Consistent marginals for the spin-(3/2, ½, 3/2) Heisenberg trimerized chain with single-ion anisotropy

Each cell n ∈ ℤ has spins aₙ, bₙ and cₙ of lengths 3/2, ½ and 3/2 (ħ = 1), and

H = Σₙ [aₙ·bₙ + bₙ·cₙ + 0.25 cₙ·aₙ₊₁ − (aᶻₙ)² − (cᶻₙ)²].

Bound the ground-state energy per cell, e, by requiring a cluster's density matrix to look translation invariant.

Gaps and percentages come from the printed, rounded numbers, unless stated otherwise.

On the consecutive sites a₁, b₁, c₁, a₂, b₂ (written a₁…b₂), sharing each term equally among its copies gives

K = (1/2) (a₁·b₁ + a₂·b₂) + b₁·c₁ + (1/4) c₁·a₂ − (1/2) [(aᶻ₁)² + (aᶻ₂)²] − (cᶻ₁)²,

whose translates add up to H. The lowest sectors of K begin at −6.087 for total Sᶻ = ±½ (46 states), −6.927533 for ±3/2 (38), −5.629 for ±5/2 (25) and −5.855 for ±7/2 (13). So e ≥ −6.92754 (bounds are verified and rounded outwards). Averaged over translations, the true state has the same reduced density matrix (marginal) on a₁b₁ and a₂b₂, and minimizing ⟨K⟩ under that condition raises the bound to −6.88193. To see what matters, each row below requires one more operator to have the same mean on all its copies in the cluster. Each was picked for its gain and simplicity, from up to 13 tried at that step.

operator | copies' means in the previous optimal density matrix | e ≥ | part of the full gain so far | lost if only this row is dropped (from unrounded values)
aₙ·bₙ | −0.89, −1.07 | −6.90573 | 48% | 2%
aᶻₙbᶻₙ | −0.670, −0.726 | −6.89251 | 77% | 52%
(aᶻₙ)² | 2.195, 2.175 | −6.88195 | 99.96% | 23%

The multipliers of these conditions add terms that cancel between translates. Rounded, they give the certificate

K′ = 0.45 a₁·b₁ + 0.55 a₂·b₂ + b₁·c₁ + 0.25 c₁·a₂ + 0.2 (aᶻ₁)² − 1.2 (aᶻ₂)² − (cᶻ₁)² + 0.6 aᶻ₁bᶻ₁ − 0.6 aᶻ₂bᶻ₂.

The lowest sectors of K′ begin at −6.876 for total Sᶻ = ±½, −6.882322 for ±3/2, −5.759 for ±5/2 and −5.785 for ±7/2. So e ≥ −6.88233. The last row's −6.88195 uses the multipliers before rounding, and the full −6.88193 uses all the conditions, in separate certificates.

On a₁…c₂, equal shares give −6.90677, and equal marginals on a₁b₁c₁ and a₂b₂c₂ give −6.88188.

operator | copies' means in the previous optimal density matrix | e ≥ | part of the full gain so far | lost if only this row is dropped (from unrounded values)
(aᶻₙ)² | 2.188, 2.164 | −6.90548 | 5% | 32%
aˣₙbˣₙ + aʸₙbʸₙ | −0.323, −0.247 | −6.89063 | 65% | 9%
{aₙ·cₙ, cₙ·bₙ} (anticommutator) | −4.243, −4.321 | −6.88985 | 68% | under 0.1%
(cᶻₙ)² | 2.175, 2.199 | −6.88455 | 89% | 29%
bₙ·cₙ | −0.952, −0.973 | −6.88194 | 99.8% | 10%

Rounded, the multipliers of these conditions give

K″ = 0.5 a₁·b₁ + 0.5 a₂·b₂ + 0.8 b₁·c₁ + 0.2 b₂·c₂ + 0.25 c₁·a₂ + 0.1 (aᶻ₁)² − 1.1 (aᶻ₂)² − (cᶻ₁)² − 0.2 (aˣ₁bˣ₁ + aʸ₁bʸ₁) + 0.2 (aˣ₂bˣ₂ + aʸ₂bʸ₂).

The multiplier of {aₙ·cₙ, cₙ·bₙ} rounds to zero. The lowest sectors of K″ begin at −6.8828102 for total Sᶻ = 0, −6.873 for ±1 and −6.711 for ±2. So e ≥ −6.88282. The last row's −6.88194 uses the multipliers before rounding, and the full −6.88188 uses all the conditions, in separate certificates.

Matrix-product states of bond dimension χ give e ≤ −6.88135 (χ = 2), −6.881697 (χ = 4) and −6.881709 (χ = 8 to 32). The best product state found has −6.562500, so the correlation energy is about 0.319209. The table's three lower bounds impose no condition, equal means for the terms of H, and equal marginals. The gap from the third to −6.881709 is given relative to the correlation energy.

best cluster tried of each length | states | no condition | terms of H | marginals | gap | time
a₁…a₂ | 128 | −6.941 | −6.915 | −6.915 | 10% | 0.1 s
a₁…b₂ | 256 | −6.92754 | −6.9056 | −6.88193 | 0.069% | 0.2 s
a₁…c₂ | 1024 | −6.90677 | −6.88199 | −6.88188 | 0.054% | 3 s
b₁…b₃ | 2048 | −6.948 | −6.88219 | −6.881728 | 0.0060% | 15 s

Hence −6.881728 ≤ e ≤ −6.881709. The lower bound comes from the marginals on b₁…b₃, by a separate certificate that is not printed. On b₁…b₃, operators outside H close 96% of the gap left at −6.88219.

uncertified mean | optimum on 5 spins | on 7 | trial state
aₙ·bₙ | −0.958 | −0.958 | −0.958
bₙ·cₙ | −0.958 | −0.958 | −0.958
cₙ·aₙ₊₁ | −2.390 | −2.389 | −2.388
(aᶻₙ)² | 2.184 | 2.185 | 2.185
(cᶻₙ)² | 2.184 | 2.185 | 2.185
aᶻₙbᶻₙ | −0.679 | −0.680 | −0.680

The optimum has entropy 1.21 bits on a₁…b₂ but 1.23 on a₁b₁, a drop that no translation-invariant state can have. On b₁…b₃ the drop is 0.36 bits.

With coefficient g on O = (aᶻₙ)² + (cᶻₙ)², equal marginals within b₁…b₃ and freshly optimized trial states with χ ≤ 16 give:

g | e ≥ | e ≤ | product state | gap | ⟨O⟩ at the optimum | in the trial state
−0.25 | −3.6636 | −3.6617 | −3.1875 | 0.40% | 4.121 | 4.140
−0.5 | −4.71677 | −4.71653 | −4.31250 | 0.059% | 4.274 | 4.275
−1 | −6.881728 | −6.881709 | −6.562500 | 0.0060% | 4.369 | 4.369
−1.5 | −9.077902 | −9.077898 | −8.812500 | 0.0015% | 4.411 | 4.411
−2 | −11.289838 | −11.289836 | −11.062500 | 0.00088% | 4.435 | 4.435